Classical Heisenberg spins on the square lattice, with J₁, J₂, J₃ and J₄

The infinite square lattice consists of the integer points (x, y), with metric R² = x² + y². Each site has a classical unit vector S in three dimensions, and H = Σ J Sᵢ·Sⱼ, counting each pair once, with couplings labelled by symmetry class.

class | R² | example | pairs per site
1 | 1 | (0,0) to (1,0) | 2
2 | 2 | (0,0) to (1,1) | 2
3 | 4 | (0,0) to (2,0) | 2
4 | 5 | (0,0) to (2,1) | 4

Bound the ground-state energy per site, E₀, for (J₁, J₂, J₃, J₄) = (4, 2, −1, −1), (−6, 6, 5, −1), (−20, 2, −3, 2) and (4, 1, −1, −1).

Decimal bounds are rounded outwards (lower ones down, upper ones up). Gaps come from the printed bounds.

The Luttinger–Tisza method relaxes |S| = 1 on every site to ⟨|S|²⟩ = 1 on average. The energy is then a quadratic form in Fourier modes, so E₀ ≥ min λ(k), where λ is Λ = ½ Σ J e^(ik·r), summed over the separations r. Here k·r = ux + vy.
Λ = J₁(cos u + cos v) + 2J₂ cos u cos v + J₃(cos 2u + cos 2v) + 2J₄(cos 2u cos v + cos u cos 2v)

Symmetric points of the zone give:
k₁ = (0°, 0°): 2J₁ + 2J₂ + 2J₃ + 4J₄
k₂ = (180°, 0°): 2J₃ − 2J₂
k₃ = (180°, 180°): 2J₂ + 2J₃ − 2J₁ − 4J₄

For (4, 2, −1, −1), in terms of each class's mean C = ⟨Sᵢ·Sⱼ⟩, the energy per site is E = 8C₁ + 4C₂ − 2C₃ − 4C₄ ≥ −18. A squared sum of the spins a, b, c, … of a cluster is never negative, and averaging it over the cluster's symmetry images constrains these means. Brackets give the classes of its pairs. Elaborate squares can do better than simple ones, but are listed only where they match the best bound from λ.
On the triangle a (0,0), b (2,1), c (1,2) [bc in class 2; ab, ac in 4], L₁ = ⟨|b + c − a|²⟩ = 3 + 2C₂ − 4C₄ ≥ 0.
On the rectangle a (0,0), b (2,0), c (0,1), d (2,1) [ac, bd in 1; ab, cd in 3; ad, bc in 4], ⟨|a − b + c − d|²⟩ = 4 + 4C₁ − 4C₃ − 4C₄, so L₂ = 1 + C₁ − C₃ − C₄ ≥ 0.
On the square a (0,0), b (1,0), c (0,1), d (1,1) [ab, ac, bd, cd in 1; ad, bc in 2], ⟨|a + b + c + d|²⟩ = 4 + 8C₁ + 4C₂, so L₃ = 1 + 2C₁ + C₂ ≥ 0. So E + 13/2 = (1/2)L₁ + 2L₂ + 3L₃ ≥ 0.
In floating point, λ = 6, −6, −2 at the symmetric points. A numerical search suggests the line k = (180°, q). Along it, with t = cos q, λ = 2t² − 2t − 6, which is least at t = 1/2, where it is −13/2. The least found is −13/2, at k = (180°, 60°).
Coplanar spins at azimuth k·r on the site at r, with k = (180°, 60°), all at polar angle 90° (as whenever none is given), have C = (−1/4, −1/2, 1/4, 1/2) and E = −13/2. So E₀ = −13/2. Relative to the size of the upper bound, the gaps were 177% (bonds) and 0 (squares). The lower bound used only ⟨|S|²⟩ = 1, so it holds for every mode. The uniform mode has eigenvalue 6, so at magnetization M, E ≥ −13/2 + (25/2)M², and a field h ≥ 25, which adds −hM, saturates the spins.

For (−6, 6, 5, −1), E = −12C₁ + 12C₂ + 10C₃ − 4C₄ ≥ −38.
On a (−1,0), b (0,0), c (1,0), d (0,2) [ab, bc in 1; ac, bd in 3; ad, cd in 4], ⟨|a − b + c − d|²⟩ = 4 − 4C₁ + 4C₃ − 4C₄, so L₄ = 1 − C₁ + C₃ − C₄ ≥ 0.
On the centred square a (0,−1), b (−1,0), c (0,0), d (1,0), e (0,1) [ac, bc, cd, ce in 1; ab, ad, be, de in 2; ae, bd in 3], L₅ = ⟨|a + b − c + d + e|²⟩ = 5 − 8C₁ + 8C₂ + 4C₃ ≥ 0.
On the square a (0,−1), b (−1,0), c (1,0), d (0,1) [ab, ac, bd, cd in 2; ad, bc in 3], ⟨|a + b + c + d|²⟩ = 4 + 8C₂ + 4C₃, so L₆ = 1 + 2C₂ + C₃ ≥ 0. So E + 11 = 4L₄ + L₅ + 2L₆ ≥ 0.
Here λ = 6, −2, 38 at the symmetric points. A numerical search suggests the line k = (q, q). Along it, with t = cos q, λ = −8t³ + 32t² − 8t − 10, which is least at t = 0.1315. The least found is −10.5168, at k = (82.4°, 82.4°). A grid of N steps along each reciprocal period misses at most B(2π/N)²/8, where B sums bounds on Λ's second derivatives in those phases. With B = 96, the grids N = 8, 64, 8192 (refined only where needed, in interval arithmetic) have the least λ = −10, −10.4887, −10.5168, and so prove E₀ ≥ −17.5, −10.605, −10.5169.
Coplanar spins with k = (82.4°, 82.4°) have C = (0.132256, 0.017492, −0.965016, −0.127630) and E ≤ −10.5168. So −10.5169 ≤ E₀ ≤ −10.5168. The gaps were 261% (bonds), 4.6% (squares) and 0.00095% (Luttinger–Tisza, all from the grid and rounding).

For (−20, 2, −3, 2), E = −40C₁ + 4C₂ − 6C₃ + 8C₄ ≥ −58.
On (0,0), (1,0), (0,1) [ab, ac in 1; bc in 2], ⟨|2a − b − c|²⟩ = 6 − 8C₁ + 2C₂, so L₇ = 3 − 4C₁ + C₂ ≥ 0.
On (0,0), (1,0), (2,0) [ab, bc in 1; ac in 3], ⟨|a − 2b + c|²⟩ = 6 − 8C₁ + 2C₃, so L₈ = 3 − 4C₁ + C₃ ≥ 0.
On the sites of L₂, ⟨|a − b − c + d|²⟩ = 4 − 4C₁ − 4C₃ + 4C₄, so L₉ = 1 − C₁ − C₃ + C₄ ≥ 0. So E + 34 = 4L₇ + 2L₈ + 8L₉ + 8(1 − C₁) ≥ 0.
Here λ = −34, −10, 30 at the symmetric points. The least found is −34, at k₁.
Collinear spins with k = (0°, 0°) have C = (1, 1, 1, 1) and E = −34. So E₀ = −34. The gaps were 71% (bonds) and 0 (squares).

For (4, 1, −1, −1), E = 8C₁ + 2C₂ − 2C₃ − 4C₄ ≥ −16.
On a (−1,−1), b (0,0), c (1,0), d (0,1) [bc, bd in 1; ab, cd in 2; ac, ad in 4], ⟨|b + c + d − a|²⟩ = 4 + 4C₁ − 4C₄, so L₁₀ = 1 + C₁ − C₄ ≥ 0. So E + 6 = 2L₂ + 2L₃ + 2L₁₀ ≥ 0.
Here λ = 4, −4, −4 at the symmetric points. A numerical search suggests the line k = (2q, q). Along it, with t = cos q, λ = −16t⁵ − 16t⁴ + 20t³ + 22t² − 6, which is least at t = 0. The least found is −6, at k = (180°, 90°).
Coplanar spins with k = (180°, 90°) have C = (−1/2, 0, 0, 1/2) and E = −6. So E₀ = −6. The gaps were 167% (bonds) and 0 (squares).